One electron in F₂C₂²⁹⁺, with neighbouring nuclei 0.5 bohr apart

Nuclei of charges 6, 6, 9 and 9 are fixed in order round a rectangle whose first side is 0.5 bohr and whose second is 4/3 as long. In atomic units and in the continuum, an electron has h = −∇²/2 − Σ Zₖ/rₖ. Bound its lowest level E.

Final and intermediate bounds are rounded outwards (lower ones down, upper ones up), with their coefficients rounded in the safe direction and distances between nuclei down. Gaps come from the printed bounds.

1. The united atom. With kinetic shares 1/5, 1/5, 3/10, 3/10, h is an average of atoms of charge 30, so E ≥ −30²/2 = −450.

2. One function on each nucleus. With K = (κ² − ∇²)/2, each 1/rₖ is K/κ on e^(−κrₖ) and at most K/(2κ) on its K-orthogonal complement (Coulomb Sturmians). In K's inner product their normalized overlap is S = (1 + κd)e^(−κd) at distance d. So h's nth level is at least −κ²/2 if Σ Zₖ + λₙ ≤ 2κ, where λₙ is the nth largest eigenvalue of SₖₗZₗ.
At κ = 19.6, S is at most 0.0006 (d = 0.5), 0.0001 (d = 0.5·4/3) and 0.0001 (d = 0.5·5/3), and λ₁ is at most the largest row sum with the weights 0.01, 0.01, 1, 1:
nuclei 1 and 2: 6 + (0.06·0.0006 + 9·0.0001 + 9·0.0001)/0.01 ≤ 6.184
nuclei 3 and 4: 9 + 9·0.0006 + 0.06·0.0001 + 0.06·0.0001 ≤ 9.006
As 30 + 9.006 ≤ 2·19.6, E ≥ −19.6²/2 = −192.08.

3. A ball around each nucleus. For any vector field F, −∇² ≥ div F − F². Take F outward, of size Z(1 − x²) with x = r/a, in disjoint balls of radius a, and zero outside. In a ball that leaves the potential −W, with W ≤ Z²(1 − x²)²/2 + 2Zx/a + Σ Zₖ/(dₖ − ax), summed over the other nuclei at distances dₖ. That sum is convex, so it lies below its chord. The resulting quartic is convex for x ≥ 0.6, and below that x² − x⁴/2 ≥ 0.82x². Outside the balls the attraction is harmonic, so it peaks on a surface, where it's below W. Hence E ≥ −max W.
Nuclei 1 and 2, a = 0.25: the chord runs from 6/0.5 + 9/0.6666 + 9/0.8333 ≤ 36.31 to 6/0.25 + 9/0.4166 + 9/0.5833 ≤ 61.04, so
W ≤ 54.31 + 72.73x − 36x² + 18x⁴ ≤ max(54.31 + 0.6·72.73 − 0.36·29.52, 109.04) = 109.04.
Nuclei 3 and 4, a = 0.25: the chord runs from 9/0.5 + 6/0.6666 + 6/0.8333 ≤ 34.21 to 9/0.25 + 6/0.4166 + 6/0.5833 ≤ 60.69, so
W ≤ 74.71 + 98.48x − 81x² + 81x⁴/2 ≤ max(74.71 + 0.6·98.48 − 0.36·66.42, 132.69) = 132.69.
So E ≥ −132.69.

4. A trial state. Put e^(−s) at nucleus 3, with s = 9r. Its kinetic energy is (1/2)·9², and its potential is 9·v(s), with v = 1/s − (1/s + 1)e^(−2s).
Charge 9 at the centre: v = 1.
Charge 9 at distance 0.5: s = 4.5 and v ≥ 0.22207.
Charge 6 at distance 0.5·4/3: s = 6 and v ≥ 0.16665.
Charge 6 at distance 0.5·5/3: s = 7.5 and v ≥ 0.13333.
So E ≤ (1/2)·9² − 9·(9 + 9·0.22207 + 6·0.16665 + 6·0.13333) ≤ −74.68.

Result: −132.69 ≤ E ≤ −74.68. Relative to the trial state's total binding, 74.68, the gaps are 503% (united atom), 157% (Sturmians) and 77.7% (balls). A Gaussian basis gives −77.81 (uncertified), 54.88 above the lower bound and 3.13 below the upper. The nuclei repel by 117/0.5 + 108/(0.5·4/3) + 108/(0.5·5/3) = 525.6, so the total is at least 392.91, above the −81/2 of separated nuclei.

Second case. Nuclei of charges 6, 6, 9 and 9 are fixed in order round a rectangle whose first side is 0.8 bohr and whose second is 4/3 as long.

1. The united atom. As in the last case.

2. A ball around each nucleus.
Nuclei 1 and 2, a = 0.4: the chord runs from 6/0.8 + 9/1.066 + 9/1.333 ≤ 22.70 to 6/0.4 + 9/0.666 + 9/0.933 ≤ 38.16, so
W ≤ 40.7 + 45.46x − 36x² + 18x⁴ ≤ max(40.7 + 0.6·45.46 − 0.36·29.52, 68.16) = 68.16.
Nuclei 3 and 4, a = 0.4: the chord runs from 9/0.8 + 6/1.066 + 6/1.333 ≤ 21.38 to 9/0.4 + 6/0.666 + 6/0.933 ≤ 37.94, so
W ≤ 61.88 + 61.56x − 81x² + 81x⁴/2 ≤ max(61.88 + 61.56²/(4·66.42), 82.94) = 82.94.
So E ≥ −82.94.

3. A trial state. Put e^(−s) at nucleus 3, with s = 9r. Its kinetic energy is (1/2)·9², and its potential is 9·v(s), with v = 1/s − (1/s + 1)e^(−2s).
Charge 9 at the centre: v = 1.
Charge 9 at distance 0.8: s = 7.2 and v ≥ 0.13888.
Charge 6 at distance 0.8·4/3: s = 9.6 and v ≥ 0.10416.
Charge 6 at distance 0.8·5/3: s = 12 and v ≥ 0.083333.
So E ≤ (1/2)·9² − 9·(9 + 9·0.13888 + 6·0.10416 + 6·0.083333) ≤ −61.87.

Result: −82.94 ≤ E ≤ −61.87. Relative to the trial state's total binding, 61.87, the gaps are 627% (united atom) and 34.1% (balls). The nuclei repel by 117/0.8 + 108/(0.8·4/3) + 108/(0.8·5/3) = 328.5, so the total is at least 245.56, above the −81/2 of separated nuclei.

Third case. Nuclei of charges 6, 6, 9 and 9 are fixed in order round a rectangle whose first side is 1.65 bohr and whose second is 4/3 as long.

1. The united atom. As in the last case.

2. A ball around each nucleus.
Nuclei 1 and 2, a = 0.825: the chord runs from 6/1.65 + 9/2.2 + 9/2.75 = 11 to 6/0.825 + 9/1.375 + 9/1.925 ≤ 18.50, so
W ≤ 29 + 22.05x − 36x² + 18x⁴ ≤ max(29 + 22.05²/(4·29.52), 33.05) ≤ 33.12.
Nuclei 3 and 4, a = 0.825: the chord runs from 9/1.65 + 6/2.2 + 6/2.75 ≤ 10.37 to 9/0.825 + 6/1.375 + 6/1.925 ≤ 18.39, so
W ≤ 50.87 + 29.84x − 81x² + 81x⁴/2 ≤ max(50.87 + 29.84²/(4·66.42), 40.21) ≤ 54.23.
So E ≥ −54.23.

3. A trial state. Put e^(−s) at nucleus 3, with s = 9r. Its kinetic energy is (1/2)·9², and its potential is 9·v(s), with v = 1/s − (1/s + 1)e^(−2s).
Charge 9 at the centre: v = 1.
Charge 9 at distance 1.65: s = 14.85 and v ≥ 0.067340.
Charge 6 at distance 2.2: s = 19.8 and v ≥ 0.050505.
Charge 6 at distance 2.75: s = 24.75 and v ≥ 0.040404.
So E ≤ (1/2)·9² − 9·(9 + 9·0.067340 + 6·0.050505 + 6·0.040404) ≤ −50.86.

Result: −54.23 ≤ E ≤ −50.86. Relative to the trial state's total binding, 50.86, the gaps are 785% (united atom) and 6.6% (balls). The nuclei repel by 117/1.65 + 108/2.2 + 108/2.75 ≥ 159.27, so the total is at least 105.04, above the −81/2 of separated nuclei.